Bounds on ground-state correlations in the infinite-U Hubbard model on the square bilayer at n = 1/2

Spin-½ electrons move on an infinite two-dimensional lattice with sites A and B in each cell, and the operators c are projected so that no site is doubly occupied. Each cell's bonds, with the far end's cell offset in brackets, are of two types:
  α: A–A(1,0), B–B(1,0), A–A(0,1), B–B(0,1), with t = 1
  β (between the layers): A–B, with t = 2
Each site has five bonds.

  H = −Σ_bonds t T_ij,

with T_ij = Σ_σ (c†_iσ c_jσ + h.c.) and n_i = n_i↑ + n_i↓. There are n = 1/2 electrons per site, or 1 per cell, and e is the ground-state energy per site. What can be proved about ⟨S(A00)·S(A01)⟩ and ⟨T(A00,A01)⟩, with S_i the spin at i, and about other local means, in any ground state averaged over the translations and point symmetries of H? Sites are named by position, so B10 is site B of cell (1,0).

Bounds and proved ranges are rounded outwards (lower ends down, upper ends up), and a tiny safety margin can shift even round values. Percentages and ratios come from the printed numbers.

Averaging also over spin rotations changes none of the means bounded here. The state's expectation values (moments) have the given density, and obey four more kinds of constraint. Minimizing and maximizing a mean over all symmetric moments that do so is a semidefinite program, whose dual certifies the range.

Positivity: ⟨O†O⟩ ≥ 0 for every O on one bond, and for all linear combinations of the following. Operators are taken from windows: those of radius 0 to 4, counted in bonds, around the sites A00 A01 hold 2, 10, 26, 50 and 82 sites. The largest supplies c_i. That of radius 1 supplies S_i; n_i; c†_i c_j; c_i c_j; ñ_i c_j; S_i c_j; S_i S_j. Here a pair i, j is a bond; ñ_i = n_i − 2/3. Adjoints and all spin components are included. Positivity is also imposed for all O on the sites A00 B00 A01 B01. These involve 556 moments and give e ≥ −1.433.

Energy: a ground state lies below every trial state. Uncorrelated sites, filled at random, have energy 0. A Fermi sea with one fixed spin direction on each site (a net spin of 0.25 per site) gives e ≤ −1.175. Separate strips holding 4/5 of the bonds, in matrix-product states of bond dimension 120, give e ≤ −1.215. So the moments' energy is held below −1.215.

Stationarity: ⟨[H, O]⟩ = 0 for every number-conserving O. A search among O of low degree gave no independent equations with no new moments.

Stability: the state is a ground state of H − μN for some chemical potential μ, so ⟨O†[H − μN, O]⟩ ≥ 0. This is imposed for linear combinations of one-site operators from the window of radius 1. Since μ is unknown, they have to conserve N. For Hermitian O it is the sum rule ⟨[O, [H, O]]⟩ ≥ 0:
  O = n(A00) gives 2⟨T(A00,B00)⟩ + 4⟨T(A00,A01)⟩ ≥ 0.

The table has the proved ranges as constraints are added, and then as some are weakened again.
constraints | ⟨S(A00)·S(A01)⟩ | ⟨T(A00,A01)⟩ | seconds
single bonds and energy | −0.335 to 0.112 | 0.107 to 1.000 | <0.1
positivity and energy | −0.134 to 0.075 | 0.124 to 0.504 | 5
+ stationarity | −0.134 to 0.075 | 0.124 to 0.504 | 5
+ stability | −0.134 to 0.075 | 0.124 to 0.504 | 5
all four, with the mean-field ceiling −1.175 | −0.139 to 0.078 | 0.098 to 0.508 | 6
no energy ceiling | −0.188 to 0.126 | −0.001 to 0.514 | 4
no energy ceiling and no stability | −0.188 to 0.126 | −0.514 to 0.514 | 5
For ⟨S(A00)·S(A01)⟩, stationarity leaves the range as it is. With no ceiling it is 1.5 times as wide. For ⟨T(A00,A01)⟩, stationarity leaves the range as it is. With no ceiling it is 1.4 times as wide, and there stability cuts 50% of the range.

With all constraints, the proved ranges are these, beside uncertified values.
mean | bonds apart | proved range | best trial state | mean field
⟨T(A00,A01)⟩ | 1 | 0.124 to 0.504 | 0.201 | 0.273
⟨T(A00,B00)⟩ | 1 | 0.207 to 0.966 | 0.813 | 0.630
⟨T(A00,A20)⟩ | 2 | −0.311 to 0.370 | −0.002 | 0.000
⟨T(A00,A11)⟩ | 2 | −0.236 to 0.342 | −0.006 | 0.000
⟨T(A00,B01)⟩ | 2 | −0.036 to 0.342 | 0.166 | 0.000
⟨S(A00)·S(A01)⟩ | 1 | −0.134 to 0.075 | −0.040 | 0.058
⟨S(A00)·S(B00)⟩ | 1 | −0.199 to 0.077 | −0.063 | 0.038
⟨S(A00)·S(B01)⟩ | 2 | −0.247 to 0.089 | −0.059 | 0.063
⟨S(A00)·S(A11)⟩ | 2 | −0.269 to 0.250 | 0.018 | 0.063
⟨S(A00)·S(A20)⟩ | 2 | −0.297 to 0.250 | 0.015 | 0.063
⟨n(A00) n(B00)⟩ | 1 | 0.015 to 0.316 | 0.087 | 0.151
⟨n(A00) n(A01)⟩ | 1 | 0.126 to 0.317 | 0.233 | 0.231
⟨n(A00) n(A20)⟩ | 2 | 0.097 to 0.403 | 0.250 | 0.250
⟨n(A00) n(A11)⟩ | 2 | 0.122 to 0.378 | 0.250 | 0.250
⟨n(A00) n(B01)⟩ | 2 | 0.121 to 0.379 | 0.250 | 0.250

The sign of the spin correlation is left open for ⟨S(A00)·S(A01)⟩, ⟨S(A00)·S(B00)⟩, ⟨S(A00)·S(B01)⟩, ⟨S(A00)·S(A11)⟩ and ⟨S(A00)·S(A20)⟩. The ranges exclude none of the mean-field values. The energy itself is known to 18% of the 1.215 gained over the uncorrelated sites: −1.433 ≤ e ≤ −1.215.